Frustrating spins 1 on a strip of 5 edge-sharing triangles

All 7 sites have spin s = 1. H = Σ J Sᵢ·Sⱼ over 11 bonds:
J = 1 on 1–3, 2–3, 3–4, 4–5, 5–6, 5–7
J = x on 1–2, 2–4, 3–5, 4–6, 6–7
As x rises from 0, bound the first point x* at which the ground state's total spin changes.

Bounds are rounded outwards (lower ones down, upper ones up), and the intercepts and slopes of the states' lines are rounded up. Percentages come from the printed bounds.

Write H = A + xB. For x ≤ 0, Lieb–Mattis applies to the sublattices {1,2,4,6,7} and {3,5}, of spins 5×1 = 5 and 2×1 = 2, so S = 3. Let E be the lowest energy with S = 3, and F that of the other 7 sectors. Certified diagonalization (<0.1 s) gives, at x = 0:
S | multiplets | energy ≥ | slope ⟨B⟩ ≤
0 | 36 | −6.601 | 2.054
1 | 91 | −7.087 | 2.870
2 | 105 | −7.506 | 3.707
3 | 84 | −7.890 | 4.566
4 | 49 | −5.280 | 4.717
5 | 21 | −2.190 | 4.647
6 | 6 | 1.585 | 4.811
The one sector left out has energy ≥ 5.999.

Split B into solvable pieces, with S(…) summing spins:
  S₂·S(1,4) ≥ −1×(2 + 1) = −3; likewise S₆·S(4,7)
  S₃·S₅ ≥ −1×(1 + 1) = −2
So B ≥ −2×3 − 2 = −8. By Weyl, F ≥ −7.506 − 8x while E's state at x = 0 gives E ≤ −7.889 + 4.566x, so x* ≥ 0.383/12.566 ≥ 0.0304.

E and F are concave, so they lie above their chords and below their states' lines ⟨A⟩ + x⟨B⟩. The spin holds while one of E's lines is under F's chords, and has changed once one of F's lines is under E's chords. A coarse scan first finds the spin changed at x = 0.5, so start there.
x = 0.5: E ≥ −5.711 with line −7.729 + 4.037x, and F ≥ −6.728 (S = 0) with line −5.072 − 3.31x.
  −7.889 + 4.566x minus F's chord is −0.383 at 0 and 1.122 at 0.5, so x* ≥ 0.5×0.383/1.505 ≥ 0.12.
  −5.072 − 3.31x minus E's chord is 2.818 at 0 and −1.016 at 0.5, so x* ≤ 0.5×2.818/3.834 ≤ 0.37.
x = 0.2: E ≥ −6.99 with line −7.874 + 4.428x, and F ≥ −6.815 (S = 2) with line −7.43 + 3.08x.
  [0, 0.2] is safe: at worst, at 0.2, −6.988 < −6.815.
  −7.874 + 4.428x minus F's chord is −0.1734 at 0.2 and 1.068 at 0.5, so x* ≥ 0.2 + 0.3×0.1734/1.2414 ≥ 0.24.
  −7.43 + 3.08x minus E's chord is 0.176 at 0.2 and −0.179 at 0.5, so x* ≤ 0.2 + 0.3×0.176/0.355 ≤ 0.35.
x = 0.3: E ≥ −6.551 with line −7.85 + 4.333x, and F ≥ −6.538 (S = 2) with line −7.263 + 2.421x.
  [0.2, 0.3] is safe: at worst, at 0.3, −6.550 < −6.538.
  −7.85 + 4.333x minus F's chord is −0.0121 at 0.3 and 1.0445 at 0.5, so x* ≥ 0.3 + 0.2×0.0121/1.0566 ≥ 0.3022.
  −7.263 + 2.421x minus E's chord is 0.0143 at 0.3 and −0.3415 at 0.5, so x* ≤ 0.3 + 0.2×0.0143/0.3558 ≤ 0.3081.
x = 0.31: E ≥ −6.5077 with line −7.8472 + 4.3214x, and F ≥ −6.514 (S = 2) with line −7.2415 + 2.3472x.
  −7.8472 + 4.3214x minus F's chord is −0.01278 at 0.3 and 0.006434 at 0.31, so x* ≥ 0.3 + 0.01×0.01278/0.019214 ≥ 0.3066.
  −7.2415 + 2.3472x minus E's chord is 0.01366 at 0.3 and −0.006168 at 0.31, so x* ≤ 0.3 + 0.01×0.01366/0.019828 ≤ 0.3069.

So 0.3066 ≤ x* ≤ 0.3069. The width is 0.098% of the lower end, and Weyl's bound reached 9.9% of that end. To first order in x, S = 2 would cross at (−7.506 + 7.89)/(4.566 − 3.707) ≈ 0.447. Classical spins start to cant near 0.268. Further diagonalization finds a ground state with S = 2 at x = 0.308; S = 0 at x = 0.5, 1, 1.5 and 2; S = 1 at x = 3, 5 and 10.